Kerr modes with pair creation on an infinite chain with second-neighbour bonds

The a are boson annihilation operators, with no limit on the numbers n = a†a. H is the sum of h over all shifts of the site numbers. Enclose the ground-state energy per site, e₀, for
  (a) h = −8a₁†a₁ + 2a₁†²a₁² − (4a₁a₂ + 3a₁a₃ + 2a₁² + h.c.)
  (b) h = 3a₁†²a₁² − (2a₁a₂ + a₁a₃ + 6a₁² + h.c.)
  (c) h = a₁†²a₁² − (6a₁a₂ + 4a₁a₃ + 3a₁² + h.c.)
  (d) h = −8a₁†a₁ + 3a₁†²a₁² − (6a₁a₂ + 2a₁a₃ + 3a₁² + h.c.)

(a) With |A|² = A†A, put each term that changes the n's into a square:
  4|a₁ − a₂†|² = 4 + 4a₁†a₁ + 4a₂†a₂ − (4a₁a₂ + h.c.)
  3|a₁ − a₃†|² = 3 + 3a₁†a₁ + 3a₃†a₃ − (3a₁a₃ + h.c.)
  (1/3)|−6 + a₁²|² = 12 + (1/3)a₁†²a₁² − (2a₁² + h.c.)
Since a†²a² = n(n − 1), what is left, up to shifts, is −19 and a function of each whole number n:
  (5/3)n₁(n₁ − 1) − 22n₁ ≥ −84, at n₁ = 7
The squares are nonnegative, so adding all this gives e₀ ≥ −103.

For an upper bound, take coherent states with α = (2.5) in every cell, which replace each a and a† by its α. Then ⟨h⟩ = −8·6.25 + 2·39.0625 − 8·6.25 − 6·6.25 − 4·6.25 = −84.375.

Hence −103 ≤ e₀ ≤ −84.375, a gap of 22% of the trial energy's depth below the vacuum (at 0).

(b) Take
  2|a₁ − a₂†|² = 2 + 2a₁†a₁ + 2a₂†a₂ − (2a₁a₂ + h.c.)
  |a₁ − a₃†|² = 1 + a₁†a₁ + a₃†a₃ − (a₁a₃ + h.c.)
  2|−3 + a₁²|² = 18 + 2a₁†²a₁² − (6a₁² + h.c.)
What is left, up to shifts, is −21 and
  n₁(n₁ − 1) − 6n₁ ≥ −12, at n₁ = 3
So e₀ ≥ −33.

For an upper bound, take coherent states with α = (1.8) in every cell. Then ⟨h⟩ = 3·10.4976 − 4·3.24 − 2·3.24 − 12·3.24 = −26.8272.

Hence −33 ≤ e₀ ≤ −26.8272, a gap of 23% of the trial energy's depth below the vacuum (at 0).

(c) Take
  6|a₁ − a₂†|² = 6 + 6a₁†a₁ + 6a₂†a₂ − (6a₁a₂ + h.c.)
  4|a₁ − a₃†|² = 4 + 4a₁†a₁ + 4a₃†a₃ − (4a₁a₃ + h.c.)
  (1/4)|−12 + a₁²|² = 36 + (1/4)a₁†²a₁² − (3a₁² + h.c.)
What is left, up to shifts, is −46 and
  (3/4)n₁(n₁ − 1) − 20n₁ ≥ −287/2, at n₁ = 14
So e₀ ≥ −379/2 = −189.5.

For an upper bound, take coherent states with α = (3.5) in every cell. Then ⟨h⟩ = 150.0625 − 12·12.25 − 8·12.25 − 6·12.25 = −168.4375.

Hence −189.5 ≤ e₀ ≤ −168.4375, a gap of 13% of the trial energy's depth below the vacuum (at 0).

(d) Take
  6|a₁ − a₂†|² = 6 + 6a₁†a₁ + 6a₂†a₂ − (6a₁a₂ + h.c.)
  2|a₁ − a₃†|² = 2 + 2a₁†a₁ + 2a₃†a₃ − (2a₁a₃ + h.c.)
  (3/5)|−5 + a₁²|² = 15 + (3/5)a₁†²a₁² − (3a₁² + h.c.)
What is left, up to shifts, is −23 and
  (12/5)n₁(n₁ − 1) − 24n₁ ≥ −72, at n₁ = 5
So e₀ ≥ −95.

For an upper bound, take coherent states with α = (2.2) in every cell. Then ⟨h⟩ = −8·4.84 + 3·23.4256 − 12·4.84 − 4·4.84 − 6·4.84 = −74.9232.

Hence −95 ≤ e₀ ≤ −74.9232, a gap of 27% of the trial energy's depth below the vacuum (at 0).